Relaxation rate of a facilitated spin chain with additive rates

In equilibrium the sites of an infinite chain independently hold 0 or 1, with probabilities 1/3 and 2/3. Site i is redrawn at a rate equal to the number of the sets {i − 1}, {i + 2} and {i + 3} that hold only 1's. Bound the generator's gap Δ.

All bounds are rounded outwards (lower ones down, upper ones up). The percentage width comes from the printed bounds.

Minus the generator is H = Σhᵢ, where hᵢ = g(1 − average over site i), and the rate g depends on the context, which is written with a dot for that site. A site with 111 on its right is always mobile, so that string can spread to free any site, and only constants are invariant.

On 2 free sites (in parentheses) between fixed ones, the slowest blocks of H are
0(00,01)001 (and 1 more with this spectrum): [[2,−2], [−1,1]]/3, eigenvalues 0, 1
0(00,01,10,11)010 (and 2 more with this spectrum): [[4,−2,−2,0], [−1,3,0,−2], [−1,0,5,−4], [0,−1,−2,3]]/3, characteristic polynomial x(x − 1)(3x² − 12x + 11), eigenvalues 0, 1, (6 − √3)/3, (6 + √3)/3
0(00,01,10,11)011: [[6,−4,−2,0], [−2,4,0,−2], [−1,0,7,−6], [0,−1,−3,4]]/3, characteristic polynomial x(x − 1)(3x² − 18x + 26), eigenvalues 0, 1, (9 − √3)/3, (9 + √3)/3
0(00,01,10,11)100 (and 1 more with this spectrum): [[2,0,−2,0], [0,2,0,−2], [−1,0,3,−2], [0,−1,−1,2]]/3, characteristic polynomial x(x − 1)(3x² − 6x + 2), eigenvalues 0, (3 − √3)/3, 1, (3 + √3)/3
1(00,01,10,11)100: [[4,0,−4,0], [0,4,0,−4], [−2,0,4,−2], [0,−2,−1,3]]/3, characteristic polynomial x(x − 2)(3x² − 9x + 4), eigenvalues 0, (9 − √33)/6, 2, (9 + √33)/6

On 3 free sites, the slowest blocks of H are
0(000,001,010,011,100,101,110,111)001 (and 1 more with this spectrum): [[2,−2,0,0,0,0,0,0], [−1,3,0,0,0,−2,0,0], [0,0,4,−4,0,0,0,0], [0,0,−2,4,0,0,0,−2], [0,0,0,0,4,−2,−2,0], [0,−1,0,0,−1,4,0,−2], [0,0,0,0,−1,0,5,−4], [0,0,0,−1,0,−1,−2,4]]/3, characteristic polynomial x(3x − 4)(243x⁶ − 2106x⁵ + 6993x⁴ − 11160x³ + 8790x² − 3148x + 396), eigenvalues 0, 0.274, 0.503, 1.05, 4/3, …
0(001,010,011,100,101,110,111)000: [[2,0,0,0,−2,0,0], [0,2,−2,0,0,0,0], [0,−1,3,0,0,0,−2], [0,0,0,2,0,−2,0], [−1,0,0,0,3,0,−2], [0,0,0,−1,0,3,−2], [0,0,−1,0,−1,−1,3]]/3, characteristic polynomial x(3x − 1)²(3x − 4)²(9x² − 24x + 13), eigenvalues 0, 1/3 (×2), (4 − √3)/3, 4/3 (×2), (4 + √3)/3

Upper bounds. A test function Σₓe^(ikx)uₓ gives Δ ≤ f/S, its Dirichlet form over its variance, per site. Below, [w] is 1 where the string w occurs and 0 elsewhere. For u = [000000] at k = 0, f sums probability × rate × |change|² over one direction of each move that contributes: 00000(1→0)001 4/19683 × 1/3 × 9; 00000(1→0)010 4/19683 × 1/3 × 4; 00000(1→0)011 8/19683 × 2/3 × 4; 00000(1→0)101 8/19683 × 1/3 × 1; 00000(1→0)110 8/19683 × 1/3 × 1; 00000(1→0)111 16/19683 × 2/3 × 1; 10000(1→0)001 8/19683 × 1/3 × 4; 10000(1→0)010 8/19683 × 1/3 × 1; 10000(1→0)011 16/19683 × 2/3 × 1; 1000(1→0)001 8/6561 × 1/3 × 1; 1(1→0)00000 4/2187 × 1/3 × 1. S is the Fourier sum of the covariances at all distances, and both come from unrounded values. The best few distinct bounds from each length of string, with k the best multiple of π/2 or π/3 for each u:
u | mean | covariance at distance 0, 1, … | k | S | f | Δ ≤
[0] | 1/3 | 2/9 | 0 | 2/9 | 4/9 | 2
[00] | 1/9 | 8/81, 2/81 | 0 | 4/27 | 76/243 | 19/9
[01] | 2/9 | 14/81, −4/81 | π | 22/81 | 128/243 | 64/33
[000] | 1/27 | 26/729, 8/729, 2/729 | 0 | 46/729 | 296/2187 | 148/69
[101] | 4/27 | 92/729, −16/729, 8/729 | π | 140/729 | 980/2187 | 7/3
[0000] | 1/81 | 80/6561, 26/6561, 8/6561, 2/6561 | 0 | 152/6561 | 296/6561 | 37/19
[00000] | 1/243 | 242/59049, 80/59049, 26/59049, 8/59049, … | 0 | 158/19683 | 296/19683 | 148/79
[000000] | 1/729 | 0.00137, 0.000455, 80/531441, 26/531441, … | 0 | 1444/531441 | 296/59049 | 666/361
Optimizing u on 2, 3, 7, 9 sites (2, 4, 64, 256 parameters, 0.4 s) gives Δ ≤ 1.88, 1.73, 1.32, 1.25 at k = 0.

Lower bounds. Let εₘ be the least nonzero level of m consecutive terms with the worst fixed boundary. Terms more than 3 apart commute, so their products are ≥ 0, and ‖h‖ ≤ 3. Squaring the block and adding its translates, as Knabe did, then gives Δ ≥ (mεₘ − 3² × 3)/(m − 3), which no length below makes positive. More flexibly, a semidefinite program makes Σᵢⱼhᵢhⱼ/(m − |i − j|) − γΣhᵢ/m + Y⊗1 − 1⊗Y ≥ 0 on the block, where Y acts on the excited states of m − 1 terms, within each class of strings that they connect. Over all translates Y cancels and only distant products are missing, so H² ≥ γH and Δ ≥ γ.
m | largest matrix | εₘ ≥ | that boundary | unknowns in Y | γ | seconds
4 | 16 | 0.2185 | 1…000 | 441 | 0.107 | 0.2
5 | 32 | 0.1866 | 1…000 | 1905 | 0.108 | 2
6 | 64 | 0.1668 | 1…000 | 7905 | 0.108 | 62
7 | 128 | 0.1538 | 1…000 | – | not run | 0.1
8 | 256 | 0.1448 | 1…000 | – | not run | 0.5

What mattered at m = 5. Each version of that inequality is limited by a worst block state (uncertified), whose products at distance 0, 1, … add up to about the best γ, in units of its energy. With Y = 0 it has 2, 19, 24, 2, 53% of its energy on successive terms, whereas Y forces equal shares.
version | % of its energy in the leading contexts | products by distance | γ
Y = 0 | 0·001: 71, 0·010: 22, 1·010: 3, 1·100: 2, the rest: 2 | 1.032, 0.119, −0.616, −0.765, 0.010 | none
no products beyond distance 3 | 1·000: 95, 1·100: 5, the rest: <1 | 1.004, −0.947, 0.047, 0.005 | 0.108
full | 1·000: 95, 1·100: 5, the rest: <1 | 1.004, −0.947, 0.047, 0.005, 0.0002 | 0.108

So 0.108 ≤ Δ ≤ 1.25, a width of 91% of the upper bound.